Two-dimensional H⁻ in a cavity of radius 0.8: a lower bound from the local energy, built term by term

Electrons 1 and 2 move in the xy plane around a fixed nucleus of charge 1. Their distances from it are a and b, and from each other u, and ∇ acts on the coordinates of both. A hard wall confines them to a ≤ 0.8 and b ≤ 0.8. E is the ground-state energy. In atomic units
  H = −∇²/2 + V, with V = −1/a − 1/b + 1/u.
A large variational calculation gives E ≈ 2.4432 (computed). The task is to prove a lower bound without a basis set.

The configurations are |a − b| ≤ u ≤ a + b, with a ≤ 0.8 and b ≤ 0.8. The cosines of the triangle's angles at 1, 2 and the nucleus are c₁ = (a² + u² − b²)/(2au), c₂ = (b² + u² − a²)/(2bu) and c = (a² + b² − u²)/(2ab). The lowest state is unique and has no nodes, so it is a function of a, b and u that is symmetric in a and b. With Δ = ∇²,
  |∇a|² = 1, |∇b|² = 1, |∇u|² = 2, ∇a·∇b = 0, ∇a·∇u = c₁, ∇b·∇u = c₂, Δa = 1/a, Δb = 1/b, Δu = 2/u.

The local energy of φ = exp(−S) is
  W = Hφ/φ = V + ΔS/2 − |∇S|²/2.
For any state ψ of this form, integration by parts gives ⟨ψ|H − W|ψ⟩ = ∫|∇ψ − ψ∇φ/φ|²/2 ≥ 0, so E ≥ inf W (Barta's inequality). Here S must be finite inside the region. It may have cusps, but no kink across a surface, which would add a delta function to W. W is concave in the coefficients of S, so optimizing them is a convex problem with one constraint for each configuration, and only a few constraints are active. Adding a multiple of f to S changes W at the rate Δf/2 − ∇S·∇f. It can raise the best bound by at most its coefficient times the sum of these rates, weighted by the active constraints' Lagrange multipliers. Limits are for ε → 0⁺. Where W diverges, the constraint is that its leading coefficient is not negative, and the rates are those of that coefficient. The rates use the printed coefficients. Multipliers and optimized values are only computed. The multipliers add up to 1, apart from those where W diverges, and negligible ones are left out. “Proved” means that W ≥ the bound, with its denominators cleared, was verified rigorously for all configurations by Bernstein subdivision. Proved bounds are rounded down, and the gaps and their percentages come from the bounds and E as printed.

Start with S = α(a + b) + βu + γ(ln(0.64 − a²) + ln(0.64 − b²)), for which
  W = (α − 2)/(2a) + (α − 2)/(2b) + (β + 1)/u − β² − 2γ/(0.64 − a²) − 2γa²/(0.64 − a²)² − 2γ/(0.64 − b²) − 2γb²/(0.64 − b²)² − (α − 2γa/(0.64 − a²))²/2 − (α − 2γb/(0.64 − b²))²/2 − βc₁(α − 2γa/(0.64 − a²)) − βc₂(α − 2γb/(0.64 − b²)).
With γ = −0.6, β = −0.4 and α = 2, E ≥ 0 is proved, which leaves a gap of 2.4 to the computed E.
At the optimum, the active constraints are:
  (1) a = 0.48, b = 0.48, u = 0.44 (55° apart as seen from the nucleus): multiplier 1
  (2) a = 0.6 + ε, b = ε, u = 0.6 (electron 2 at the nucleus, in line on the same side of the nucleus): εW → α/2 − 1, multiplier 8.9
Constraint (1) lies on a = b, where
  W = −β²(4b² − u²)/(4b²) + (α − 2)/b + (β + 1)/u − 100γ/(16 − 25b²) − 2500γb²/(16 − 25b²)² − (α + 0.5βu/b − 50γb/(16 − 25b²))².

Each new term comes from a scan of simple ones, with constants sized from the variational wave function. Every candidate in turn is added, with all the coefficients roughly optimized, and one is picked by how much of the gap it closes, with a penalty for a long Δf. The other candidates shown are sampled afterwards, favouring those that gain, but leaving out any that beat it or nearly tie. Pairs of the candidates shown are tried too, though some may be skipped. A pair is kept only if it looks clearly better than those tried that include the term picked and have no tiny coefficient. The search also tries dropping a term that it added earlier, or changing any constant in it. These tries are reported only when they are adopted.

Round 1. About 130 candidates are tried for a term δf, including these:
  f = a³ + b³, Δf = 9a + 9b.
  f = ln(0.2 + a − b + u) + ln(0.2 − a + b + u).
  f = ln(1 + u²), Δf = 8/(1 + u²)².
  f = abu/(0.3 + a + b + u)².
  f = (a² − b²)², Δf = 8a² + 8b².
  f = ln(0.5 + a² + b²), Δf = 8/(0.5 + a² + b²) − 4a²/(0.5 + a² + b²)² − 4b²/(0.5 + a² + b²)².
  f = au/(0.3 + a + u)² + bu/(0.3 + b + u)².
With all the coefficients optimized again:
  f | rates at (1), (2) | weighted sum | best δ | bound
  a³ + b³ | −0.14, 0 | −0.14 | −0.31 | 0.04
  ln(0.2 + a − b + u) + ln(0.2 − a + b + u) | −9.9, 2.1 | 8.8 | no gain (meaning under about 1% of what is left to gain)
  ln(1 + u²) | 1.1, 0 | 1.1 | 0.48 | 0.49
  abu/(0.3 + a + b + u)² | −0.30, 0.08 | 0.41 | no gain
  (a² − b²)² | 1.8, 0 | 1.8 | 0.20 | 0.32
  ln(0.5 + a² + b²) | −3.3, 0 | −3.3 | −0.51 | 1.31
  au/(0.3 + a + u)² + bu/(0.3 + b + u)² | −1.4, 0.37 | 1.9 | no gain
Keep ln(0.5 + a² + b²), so that S = α(a + b) + βu + γ(ln(0.64 − a²) + ln(0.64 − b²)) + δ ln(0.5 + a² + b²).
With δ = −0.5, γ = −0.95, β = −0.3 and α = 2.01, E ≥ 1.25 is proved, which leaves a gap of 1.2.
At the optimum, the active constraints are:
  (1) a = 0.243, b = 0.243, u = 0.467 (148° apart as seen from the nucleus): multiplier 0.4
  (2) a = 0.387, b = 0.057, u = 0.33 (in line on the same side of the nucleus): multiplier 0.4
  (3) a = 0.61, b = 0.61, u = 0.48 (46° apart as seen from the nucleus): multiplier 0.2

Round 2. About 120 candidates are tried for a term ηf, including these:
  f = ab/(1 + a + b + u), Δf = a/(b(1 + a + b + u)) + b/(a(1 + a + b + u)) − a(3 + 2c₂)/(1 + a + b + u)² − 2ab/(u(1 + a + b + u)²) − b(3 + 2c₁)/(1 + a + b + u)² + 4ab(2 + c₁ + c₂)/(1 + a + b + u)³.
  f = ab/(0.3 + a + b + u), Δf = a/(b(0.3 + a + b + u)) + b/(a(0.3 + a + b + u)) − a(3 + 2c₂)/(0.3 + a + b + u)² − 2ab/(u(0.3 + a + b + u)²) − b(3 + 2c₁)/(0.3 + a + b + u)² + 4ab(2 + c₁ + c₂)/(0.3 + a + b + u)³.
  f = ln(0.2 + u), Δf = 2/(u(0.2 + u)) − 2/(0.2 + u)².
  f = ln(0.3 + u²), Δf = 8/(0.3 + u²) − 8u²/(0.3 + u²)².
With all the coefficients optimized again:
  f | rates at (1), (2), (3) | weighted sum | best η | bound
  ab/(1 + a + b + u) | −0.173, 1.27, −1.75 | 0.089 | no gain
  ab/(0.3 + a + b + u) | −0.32, 2.1, −2.1 | 0.29 | 0.084 | 1.33
  ln(0.2 + u) | −5.1, 1.7, −5.0 | −2.4 | −0.18 | 1.63
  ln(0.3 + u²) | −2.8, 6.8, −3.0 | 1 | 0.32 | 1.57
Keep ln(0.2 + u), so that S = α(a + b) + βu + γ(ln(0.64 − a²) + ln(0.64 − b²)) + δ ln(0.5 + a² + b²) + η ln(0.2 + u).
With η = −0.18, δ = −0.56, γ = −0.96, β = −0.09 and α = 2.05, E ≥ 1.61 is proved, which leaves a gap of 0.83.
At the optimum, the active constraints are:
  (1) a = 0.338, b = 0.063, u = 0.275 (in line on the same side of the nucleus): multiplier 0.49
  (2) a = 0.303, b = 0.303, u = 0.606 (in line on opposite sides of the nucleus): multiplier 0.31
  (3) a = 0.61, b = 0.61, u = 0.85 (88° apart as seen from the nucleus): multiplier 0.2
  (4) a = 0.2, b = 0.2, u = ε (electrons 1 and 2 together): εW → β + 5η + 1, multiplier 0.2
Constraint (2) lies on a = b, u = 2b, where
  W = (2α + β − 3)/(2b) + 4δ/(0.5 + 2b²) − 4δb²/(0.5 + 2b²)² + η/(2b(0.2 + 2b)) − η/(0.2 + 2b)² − 100γ/(16 − 25b²) − 2500γb²/(16 − 25b²)² − (α + β + 2δb/(0.5 + 2b²) + η/(0.2 + 2b) − 50γb/(16 − 25b²))².

Round 3. About 120 candidates are tried for a term ζf, including these:
  f = (a² − b²)².
  f = (a − b)²/(0.5 + a + b)³, Δf = 2(a − b)/(a(0.5 + a + b)³) − 2(a − b)/(b(0.5 + a + b)³) + 4/(0.5 + a + b)³ − 3(a − b)²/(a(0.5 + a + b)⁴) − 3(a − b)²/(b(0.5 + a + b)⁴) + 24(a − b)²/(0.5 + a + b)⁵.
  f = b²/(0.3 + a + u) + a²/(0.3 + b + u).
  f = (a − b)²/(2 + a + b)³, Δf = 2(a − b)/(a(2 + a + b)³) − 2(a − b)/(b(2 + a + b)³) + 4/(2 + a + b)³ − 3(a − b)²/(a(2 + a + b)⁴) − 3(a − b)²/(b(2 + a + b)⁴) + 24(a − b)²/(2 + a + b)⁵.
With all the coefficients optimized again:
  f | rates at (1), (2), (3), (4) | weighted sum | best ζ | bound
  (a² − b²)² | 0.22, 0.73, 3.0, 0 | 0.93 | 0.22 | 1.81
  (a − b)²/(0.5 + a + b)³ | −1.9, 1.5, 0.39, 0 | −0.39 | −0.047 | 1.65
  b²/(0.3 + a + u) + a²/(0.3 + b + u) | −1.1, 1.1, −2.8, −0.32 | −0.82 | −0.20 | 1.72
  (a − b)²/(2 + a + b)³ | −0.117, 0.113, 0.0599, 0 | −0.010 | −0.89 | 1.64
Keep (a² − b²)², so that S = α(a + b) + βu + γ(ln(0.64 − a²) + ln(0.64 − b²)) + δ ln(0.5 + a² + b²) + η ln(0.2 + u) + ζ(a² − b²)².
With ζ = 0.22, η = −0.18, δ = −0.53, γ = −0.97, β = −0.08 and α = 2.05, E ≥ 1.78 is proved, which leaves a gap of 0.66.
At the optimum, the active constraints are:
  (1) a = 0.382, b = 0.074, u = 0.308 (in line on the same side of the nucleus): multiplier 0.58
  (2) a = 0.31, b = 0.31, u = 0.62 (in line on opposite sides of the nucleus): multiplier 0.29
  (3) a = 0.676, b = 0.422, u = 0.999 (130° apart as seen from the nucleus): multiplier 0.13
  (4) a = 0.2, b = 0.2, u = ε (electrons 1 and 2 together): εW → β + 5η + 1, multiplier 0.23

Round 4. About 120 candidates are tried for a term κf, including these:
  f = (a − b)²/(0.2 + u)², Δf = 2(a − b)/(a(0.2 + u)²) − 2(a − b)/(b(0.2 + u)²) + 4/(0.2 + u)² − 4(a − b)²/(u(0.2 + u)³) + 8(a − b)(c₂ − c₁)/(0.2 + u)³ + 12(a − b)²/(0.2 + u)⁴.
  f = (a − u)²/(2 + a + u)² + (b − u)²/(2 + b + u)².
  f = u²/(a + b), Δf = 8/(a + b) − u²/(a(a + b)²) − u²/(b(a + b)²) − 4u(c₁ + c₂)/(a + b)² + 4u²/(a + b)³.
  f = au/(a + b + u) + bu/(a + b + u), Δf = (2a³b − 2a³u + 4a²b² − 2a²bu + 2a²u² + 2ab³ − 2ab²u + au³ − 2b³u + 2b²u² + bu³)/(abu(a + b + u)²).
With all the coefficients optimized again:
  f | rates at (1), (2), (3), (4) | weighted sum | best κ | bound
  (a − b)²/(0.2 + u)² | −20, 3.0, 0.18, 0 | −11 | −0.029 | 2.05
  (a − u)²/(2 + a + u)² + (b − u)²/(2 + b + u)² | 0.74, −0.11, −0.43, −0.18 | 0.3 | 0.17 | 1.83
  u²/(a + b) | 9.5, −4.8, −9.1, 0 | 2.9 | 0.060 | 1.93
  au/(a + b + u) + bu/(a + b + u) | 0.29, −1.2, −4.9, 1 | −0.59 | −0.25 | 1.88
Keep (a − b)²/(0.2 + u)², so that S = α(a + b) + βu + γ(ln(0.64 − a²) + ln(0.64 − b²)) + δ ln(0.5 + a² + b²) + η ln(0.2 + u) + ζ(a² − b²)² + κ(a − b)²/(0.2 + u)².
With κ = −0.03, ζ = 0.28, η = −0.16, δ = −0.46, γ = −0.965, β = −0.194 and α = 2, E ≥ 2.03 is proved, which leaves a gap of 0.41.
At the optimum, the active constraints are:
  (1) a = 0.272, b = 0.272, u = 0.444 (109° apart as seen from the nucleus): multiplier 0.71
  (2) a = 0.42, b = 0.09, u = 0.33 (in line on the same side of the nucleus): multiplier 0.14
  (3) a = 0.66, b = 0.11, u = 0.55 (in line on the same side of the nucleus): multiplier 0.1
  (4) a = 0.65, b = 0.65, u = 0.38 (34° apart as seen from the nucleus): multiplier 0.05
  (5) a = ε + ε², b = ε², u = ε (both at the nucleus, in line on the same side of the nucleus): ε²W → α/2 − 1, multiplier 2.9
  (6) a = 0.2, b = 0.2, u = ε (electrons 1 and 2 together): εW → β + 5η + 1, multiplier 0.68

Round 5. About 110 candidates are tried for a term νf, including these:
  f = ln(0.2 + (a − b)²), Δf = 2(a − b)/(a(0.2 + (a − b)²)) − 2(a − b)/(b(0.2 + (a − b)²)) + 4/(0.2 + (a − b)²) − 8(a − b)²/(0.2 + (a − b)²)².
  f = ln(0.05 + (a − b)²), Δf = 2(a − b)/(a(0.05 + (a − b)²)) − 2(a − b)/(b(0.05 + (a − b)²)) + 4/(0.05 + (a − b)²) − 8(a − b)²/(0.05 + (a − b)²)².
  f = ln(0.1 + a) + ln(0.1 + b), Δf = 1/(a(0.1 + a)) − 1/(0.1 + a)² + 1/(b(0.1 + b)) − 1/(0.1 + b)².
  f = ab/(0.3 + a + b + u).
  f = (a − u)²/(2 + a + u)² + (b − u)²/(2 + b + u)².
With all the coefficients optimized again:
  f | rates at (1), (2), (3), (4), (5), (6) | weighted sum | best ν | bound
  ln(0.2 + (a − b)²) | 10, −7.6, −20, 10, 0, 0 | 4.5 | 0.017 | 2.11
  ln(0.05 + (a − b)²) | 40, −23, −31, 40, 0, 0 | 24 | 0.0021 | 2.08
  ln(0.1 + a) + ln(0.1 + b) | −9.1, −3.4, −12, −19, 5, 0 | 5.4 | 0.023 | 2.12
  ab/(0.3 + a + b + u) | −0.41, 0.78, 0.54, −2.9, 0, −0.082 | −0.33 | −0.15 | 2.08
  (a − u)²/(2 + a + u)² + (b − u)²/(2 + b + u)² | 0.26, 0.79, 0.066, 0.026, 0, −0.18 | 0.18 | no gain
Keep ln(0.1 + a) + ln(0.1 + b), so that S = α(a + b) + βu + γ(ln(0.64 − a²) + ln(0.64 − b²)) + δ ln(0.5 + a² + b²) + η ln(0.2 + u) + ζ(a² − b²)² + κ(a − b)²/(0.2 + u)² + ν(ln(0.1 + a) + ln(0.1 + b)).
With ν = 0.023, κ = −0.05, ζ = 0.2, η = −0.168, δ = −0.32, γ = −0.976, β = −0.156 and α = 1.777, E ≥ 2.11 is proved, which leaves a gap of 0.33.
At the optimum, the active constraints are:
  (1) a = 0.25, b = 0.25, u = 0.43 (119° apart as seen from the nucleus): multiplier 0.484
  (2) a = 0.371, b = 0.112, u = 0.383 (88° apart as seen from the nucleus): multiplier 0.25
  (3) a = 0.615, b = 0.064, u = 0.551 (in line on the same side of the nucleus): multiplier 0.17
  (4) a = 0.634, b = 0.634, u = 0.394 (36° apart as seen from the nucleus): multiplier 0.09
  (5) a = 0.02, b = 0.012, u = 0.008 (in line on the same side of the nucleus): multiplier 0.006
  (6) a = ε + ε², b = ε², u = ε (both at the nucleus, in line on the same side of the nucleus): ε²W → α/2 + 5ν − 1, multiplier 0.52

Round 6. About 100 candidates are tried for a term τf, including these:
  f = ln(0.1 + a² + u²) + ln(0.1 + b² + u²), Δf = 12/(0.1 + a² + u²) − 4a²/(0.1 + a² + u²)² − 8u²/(0.1 + a² + u²)² − 8auc₁/(0.1 + a² + u²)² + 12/(0.1 + b² + u²) − 4b²/(0.1 + b² + u²)² − 8u²/(0.1 + b² + u²)² − 8buc₂/(0.1 + b² + u²)².
  f = (a² − b²)²/(1 + u), Δf = 8a²/(1 + u) + 8b²/(1 + u) − 2(a² − b²)²/(u(1 + u)²) − 8ac₁(a² − b²)/(1 + u)² + 8bc₂(a² − b²)/(1 + u)² + 4(a² − b²)²/(1 + u)³.
  f = ln(0.1 + u²), Δf = 80/(1 + 10u²)².
  f = ab/(0.2 + a + b), Δf = a/(b(0.2 + a + b)) + b/(a(0.2 + a + b)) − 3a/(0.2 + a + b)² − 3b/(0.2 + a + b)² + 4ab/(0.2 + a + b)³.
With all the coefficients optimized again:
  f | rates at (1), (2), (3), (4), (5), (6) | weighted sum | best τ | bound
  ln(0.1 + a² + u²) + ln(0.1 + b² + u²) | −8.4, 0.71, −13, −23, 120, 0 | −7.4 | −0.0086 | 2.18
  (a² − b²)²/(1 + u) | 0.350, 0.112, −2.52, 2.31, 0.00213, 0 | −0.023 | no gain
  ln(0.1 + u²) | −5.1, −1.1, −6.5, −4.0, 40, 0 | −4.0 | −0.020 | 2.20
  ab/(0.2 + a + b) | −0.69, 0.22, 2.6, −3.2, 3.7, 0 | −0.10 | no gain
Keep ln(0.1 + u²), so that S = α(a + b) + βu + γ(ln(0.64 − a²) + ln(0.64 − b²)) + δ ln(0.5 + a² + b²) + η ln(0.2 + u) + ζ(a² − b²)² + κ(a − b)²/(0.2 + u)² + ν(ln(0.1 + a) + ln(0.1 + b)) + τ ln(0.1 + u²).
With τ = −0.02, ν = 0.02, κ = −0.05, ζ = 0.205, η = −0.183, δ = −0.31, γ = −0.963, β = −0.08 and α = 1.8, E ≥ 2.19 is proved, which leaves a gap of 0.25.

In all, S = 1.8(a + b) − 0.08u − 0.963(ln(0.64 − a²) + ln(0.64 − b²)) − 0.31 ln(0.5 + a² + b²) − 0.183 ln(0.2 + u) + 0.205(a² − b²)² − 0.05(a − b)²/(0.2 + u)² + 0.02(ln(0.1 + a) + ln(0.1 + b)) − 0.02 ln(0.1 + u²)
gives E ≥ 2.19. The gap is 10% of the first one. Optimized, all the terms give 2.20, and leaving out one that was added earlier would give:
  without ln(0.5 + a² + b²): 1.72
  without ln(0.2 + u): 1.71
  without (a² − b²)²: 2.01
  without (a − b)²/(0.2 + u)²: 1.85
  without ln(0.1 + a) + ln(0.1 + b): 2.11